Weighted clusters for the spin-1 Heisenberg model on the J₁–J₂ honeycomb lattice, J = (1, 0.4)

Spins 1 sit on the infinite J₁–J₂ honeycomb lattice. Its 2D cell has two sites (A1, A2), and A2(−1,0) is A2 shifted by (−1,0) cells. Each cell's nine bonds form two symmetry classes:
class 1, J₁ = 1: A1–A2, A1–A2(−1,0), A1–A2(0,−1) (first neighbours, making a connected net)
class 2, J₂ = 0.4: A1–A1(1,0), A1–A1(0,1), A1–A1(1,−1), A2–A2(1,0), A2–A2(0,1), A2–A2(1,−1) (second neighbours, making separate nets)
H = Σ J Sᵢ·Sⱼ counts each bond once, with ħ = 1. Bound the ground-state energy per site, e.

Bounds are rounded outwards (lower ones down, upper ones up), and a tiny safety margin can shift even round values. Unless stated otherwise, gaps and percentages come from the printed numbers.

Let c₁, c₂ be the means of ⟨S·S⟩ over each class. Then e = 1.5 c₁ + 1.2 c₂. Adding angular momenta shows 3c₁ ≥ −4 on a three-arm star (A1, A2, A2(−1,0), A2(0,−1)) and 3c₁ + 3c₂ ≥ −4 on a tetrahedron (A1, A2, A1(1,0), A1(0,1)). Multiplying by 0.1 and 0.4 and summing gives e ≥ −2.0000.

Any state bounds e from above. These repeat a unit along the given cell vectors, perhaps with commuting or disjoint gates on top, so that interval arithmetic can evaluate them on the infinite lattice.
optimized unit | repeated by | e ≤
22 unentangled spins | (4,−3) (1,2) | −0.9123
ten spins with 45 commuting gates exp(−iθSᶻSᶻ), one a bond, in local axes | (2,−5) (1,0) | −1.1649
one 10-site cluster | (2,−3) (1,1) | −1.1814
two 10-site clusters joined by five 3-site gates | (3,2) (2,−2) | −1.2379

For Anderson's cluster bound, spread one cell's total couplings, 3 for c₁ and 2.4 for c₂, over the matching terms in a cluster, to make an operator W. Averaged over its symmetry copies, ⟨W⟩ = 2e in the ground state, so e ≥ λ/2 for its lowest eigenvalue λ. The weights can be tuned, and other terms added with weights that cancel over equivalent places, since neither changes that average. These are six of 42 clusters tried with tuned weights, each the best trade-off of bound and simplicity in its size range, except IV, picked as a weaker contrast:
I, A1 with three of its nine neighbours: A1, A2, A2(−1,0), A2(0,−1)
II, a triangle with two of its 14 neighbours: A1, A2, A1(1,0), A1(0,1), A1(1,−1)
III, a class-1 bond with four of its twelve neighbours: A1, A2, A1(1,0), A1(0,1), A2(−1,0), A2(0,−1)
IV, a class-2 triangle with three of its 15 neighbours: A1, A1(1,0), A1(1,−1), A2, A2(0,−1), A2(1,−1)
V, A1 with seven of its nine neighbours: A1, A2, A2(−1,0), A2(0,−1), A1(−1,0), A1(0,−1), A1(1,−1), A1(−1,1)
VI, A1 with its nine neighbours: A1, A2, A2(−1,0), A2(0,−1), A1(1,0), A1(−1,0), A1(0,1), A1(0,−1), A1(1,−1), A1(−1,1)

The table has certified lower bounds on e, with the number of free weights in brackets. The gap is from a row's best bound to the best trial state's energy, relative to that energy's magnitude, 1.2379.
cluster | sites | bonds by class | equal weights | tuned weights | added pair terms | added four-site terms | gap | seconds
I | 4 | 3+3 | −1.8001 | none free | none free | none free | 45% | <0.1
II | 5 | 3+5 | −2.1532 | −1.7284 (3) | −1.7236 (6) | −1.7211 (7) | 39% | 0.2
III | 6 | 5+6 | −1.8290 | −1.5883 (2) | −1.5575 (4) | −1.4964 (5) | 21% | 0.4
IV | 6 | 6+6 | −2.0302 | none free | none free | none free | 64% | 0.1
V | 8 | 7+10 | −1.8043 | −1.4619 (8) | −1.4471 (20) | −1.4121 (53) | 14% | 3
VI | 10 | 9+15 | −1.7937 | −1.3895 (4) | −1.3886 (8) | not run | 12% | 30
On VI, tuned weights close 73% of the gap from −1.7937 and added pair terms 0.16%. The 5 sites of II beat the 6 of IV by 0.3091.

Number the sites of VI from 1 to 10. Each row's terms share its weight evenly.
for | terms | equal weight | mean in a ground state of that W | tuned weight
c₁ | 1–2, 1–3, 1–4 | 1 | −0.451 | 1.86
c₁ | 2–5, 2–7, 3–6, 3–10, 4–8, 4–9 | 2 | −1.180 | 1.14
c₂ | 1–5, 1–6, 1–7, 1–8, 1–9, 1–10 | 0.96 | −0.108 | 1.32
c₂ | 2–3, 2–4, 3–4 | 0.48 | −0.371 | 0.77
c₂ | 5–7, 6–10, 8–9 | 0.48 | 0.419 | 0.3
c₂ | 5–9, 6–8, 7–10 | 0.48 | −1.450 | 0.01
Equal weights let c₂ be −1.450 on 5–9 but 0.419 on the equivalent 5–7. Tuning gives these two terms the weights 0.0033 and 0.10, and both means become −0.312 in a mixture of the tuned W's lowest states. For total Sᶻ = 1, 2, 3, 4, 5, W's lowest levels are −2.7796, −2.7796, −2.7796, −2.7194, −2.6528, and no other sector goes below the least of them. With these rounded weights, interval Cholesky factorization proves W ≥ −2.7796, so e ≥ −1.3898. The table's −1.3895 comes from a separate certificate, with the weights tuned to seven decimals.

That optimum still tells apart operators that the lattice makes equivalent. Added terms equalize the sets (a) and (b) in turn.
set | added terms | mean just before its turn | weight
(a) | (S·S)² on 1–2, 1–3, 1–4 | 1.746 | −0.036
(a) | (S·S)² on 2–5, 2–7, 3–6, 3–10, 4–8, 4–9 | 1.865 | 0.036
(b) | (S·S)² on 1–5, 1–6, 1–7, 1–8, 1–9, 1–10 | 1.540 | −0.001
(b) | (S·S)² on 2–3, 2–4, 3–4 | 1.541 | −0.001
(b) | (S·S)² on 5–7, 6–10, 8–9 | 1.719 | 0.011
(b) | (S·S)² on 5–9, 6–8, 7–10 | 1.536 | −0.009
The six earlier weights are now 1.81, 1.19, 1.343, 0.737, 0.312, 0.008. With this rounding, W ≥ −2.7772, so e ≥ −1.3886, a gain of 0.0012. With unrounded weights, the two steps bring 50% and 50% of the gain.

So −1.3886 ≤ e ≤ −1.2379, which is 0.3256 to 0.4763 below the unentangled state's −0.9123.
uncertified mean | optimum of cluster VI | best trial state | difference × coefficient in e
c₁ | −0.6711 | −0.6694 | 0.0026
c₂ | −0.3182 | −0.1949 | 0.1480
The last column adds up to 0.1506, which differs from cluster VI's gap of 0.1507 owing to rounding.

Retuning cluster V, without added terms, at other values of J₂ gives these bounds, beside its uncertified means:
J₂ | e ≥ | c₁ | c₂
−0.2 | −2.4657 | −1.26 | 0.96
0 | −1.9024 | −1.27 | 0.90
0.2 | −1.4293 | −1.12 | 0.43
0.6 | −1.7518 | −0.52 | −0.54
0.8 | −2.1036 | −0.40 | −0.63
1.2 | −2.9236 | −0.23 | −0.72
Used as a trial state at another J₂, the original ground state has energy e + (3c₂)(J₂ − 0.4), which can't be below that row's bound. Since e ≤ −1.2379, J₂ = 1.2 gives c₂ ≥ (−2.9236 + 1.2379)/2.4 ≥ −0.703 and J₂ = 0.2 gives c₂ ≤ (−1.4293 + 1.2379)/(−0.6) ≤ 0.319.